Temple and Lehmann bounds for a sum of two powers in the g wave

In the continuum in three dimensions, H = −∇² + V(r) (ħ = 1, mass ½), with V(r) = r² − 4/r^(3/2). Bound the lowest level E with ℓ = 4, using N-term polynomials in r times r⁵ e^(−2.5r) or in r² times r⁵ e^(−0.6r²) as reduced radial functions. Errors are relative to the kinetic energy.

Bounds are rounded outwards (lower ones down, upper ones up), and Temple's parameter ρ is rounded down. Errors and the gap come from the printed numbers.

Temple's bound, E ≥ ⟨H⟩ − σ²/(ρ − ⟨H⟩) with σ² = ⟨H²⟩ − ⟨H⟩², follows from (H − E)(H − ρ) ≥ 0. It needs a ρ above ⟨H⟩ and no higher than the rest of this sector's spectrum. Interval arithmetic shows V + 20/r² ≥ 296.745 + 0.05991156/sinh²(0.06r) − 297.5616 sech²(0.06r). That Pöschl–Teller potential, a constant plus α²s(s − 1)/sinh²(αr) − α²b(b + 1) sech²(αr) with α = 0.06, s = 4.61 and b = 287, adds −α²(b − s − 2n)² to that constant for n nodes. It therefore has its second level at 296.745 − (0.06·280.39)² ≈ 13.718, so take ρ = 13.7. For reference, node counting gives 9.6811214 < E < 9.6811215, with a kinetic energy near 6.04. The tables give the N-term Ritz upper bound, that state's variance and Temple bound, and Lehmann's lower bound. Brackets give errors from the middle of the node count's interval.

For u = r⁵ e^(−2.5r), Hu/u = −4/r^(3/2) + 25/r − 6.25 + r². ⟨1/r^(3/2)⟩ = 12155√5 √π/131072 ≈ 0.367540, ⟨1/r⟩ = 1/2 = 0.5 and ⟨r²⟩ = 5.28, so ⟨H⟩ ≈ 10.0598. The square is 16/r³ − 200/r^(5/2) + 625/r² + 50/r^(3/2) − 312.5/r + 39.0625 − 8√r + 50r − 12.5r² + r⁴, so ⟨H²⟩ ≈ 2.778 − 43.240 + 173.611 + 18.377 − 156.250 + 39.063 − 11.732 + 110.000 − 66.000 + 38.438 ≈ 105.045 and σ² ≈ 3.845. Temple subtracts 3.845/3.640 ≈ 1.056.
With u normalized and ru added, the matrices of 1, H and H² are S ≈ [[1, 2.2], [2.2, 5.28]], H ≈ [[10.0598, 22.1847], [22.1847, 55.5725]] and G ≈ [[105.045, 231.275], [231.275, 616.307]]. From the unrounded entries, Ritz's equation is λ² − 25.1722λ + 152.021 ≈ 0. Lehmann's bound, the best Temple bound in the span, is the root below ρ of det(G − ρH − λ(H − ρS)), here λ² − 34.7111λ + 231.928 ≈ 0.
N | Ritz | its σ² | its Temple bound | Lehmann
1 | 10.06 (6.3%) | 3.84 | 9.00 (11%) | 9.00 (11%)
2 | 10.06 (6.3%) | 3.90 | 8.98 (12%) | 9.03 (11%)
3 | 9.747 (1.1%) | 0.965 | 9.50 (3.0%) | 9.57 (1.8%)
4 | 9.712 (0.51%) | 0.675 | 9.54 (2.3%) | 9.603 (1.3%)
6 | 9.6835 (0.039%) | 0.0772 | 9.664 (0.28%) | 9.6714 (0.16%)
8 | 9.68192 (0.013%) | 0.0310 | 9.6742 (0.11%) | 9.6779 (0.053%)
At N = 8 (0.1 s), the Ritz state's innermost 1% of probability carries 18% of σ², and its outermost 1% carries 67%.

For u = r⁵ e^(−0.6r²), Hu/u = −4/r^(3/2) + 13.2 − 0.44r². ⟨1/r^(3/2)⟩ ≈ 0.3633091 and ⟨r²⟩ = 55/12 ≈ 4.583333, so ⟨H⟩ ≈ 9.730097. The square is 16/r³ − 105.6/r^(3/2) + 174.24 + 3.52√r − 11.616r² + 0.1936r⁴, so ⟨H²⟩ ≈ 2.41094 − 38.36544 + 174.24000 + 5.06211 − 53.24000 + 4.80639 ≈ 94.91400 and σ² ≈ 0.23921. Temple subtracts 0.23921/3.9699 ≈ 0.06026.
Adding r²u gives S ≈ [[1, 4.58333], [4.58333, 24.8264]], H ≈ [[9.7301, 43.824], [43.824, 250.206]] and G ≈ [[94.914, 416.979], [416.979, 2564.1]]. From the unrounded entries, Ritz's equation is λ² − 23.5764λ + 134.570 ≈ 0. Lehmann's is λ² − 27.4013λ + 171.460 ≈ 0.
N | Ritz | its σ² | its Temple bound | Lehmann
1 | 9.7301 (0.81%) | 0.239 | 9.669 (0.20%) | 9.669 (0.20%)
2 | 9.693 (0.20%) | 0.105 | 9.666 (0.25%) | 9.669 (0.20%)
3 | 9.68195 (0.014%) | 0.0160 | 9.6779 (0.053%) | 9.6792 (0.032%)
4 | 9.68167 (0.0091%) | 0.0121 | 9.6786 (0.042%) | 9.6792 (0.032%)
6 | 9.681251 (0.0021%) | 0.00439 | 9.68015 (0.016%) | 9.68031 (0.013%)
8 | 9.681167 (0.00075%) | 0.00202 | 9.68066 (0.0076%) | 9.68070 (0.0070%)
At N = 8 (0.1 s), the Ritz state's innermost 1% of probability carries 67% of σ², and its outermost 1% carries 7%. The node count's ρ = 13.73 would take Lehmann's bound to 9.68093 (0.0032%).

With ρ = 13.7, the tables give at best 9.68070 ≤ E ≤ 9.681167, a gap of 0.0077%.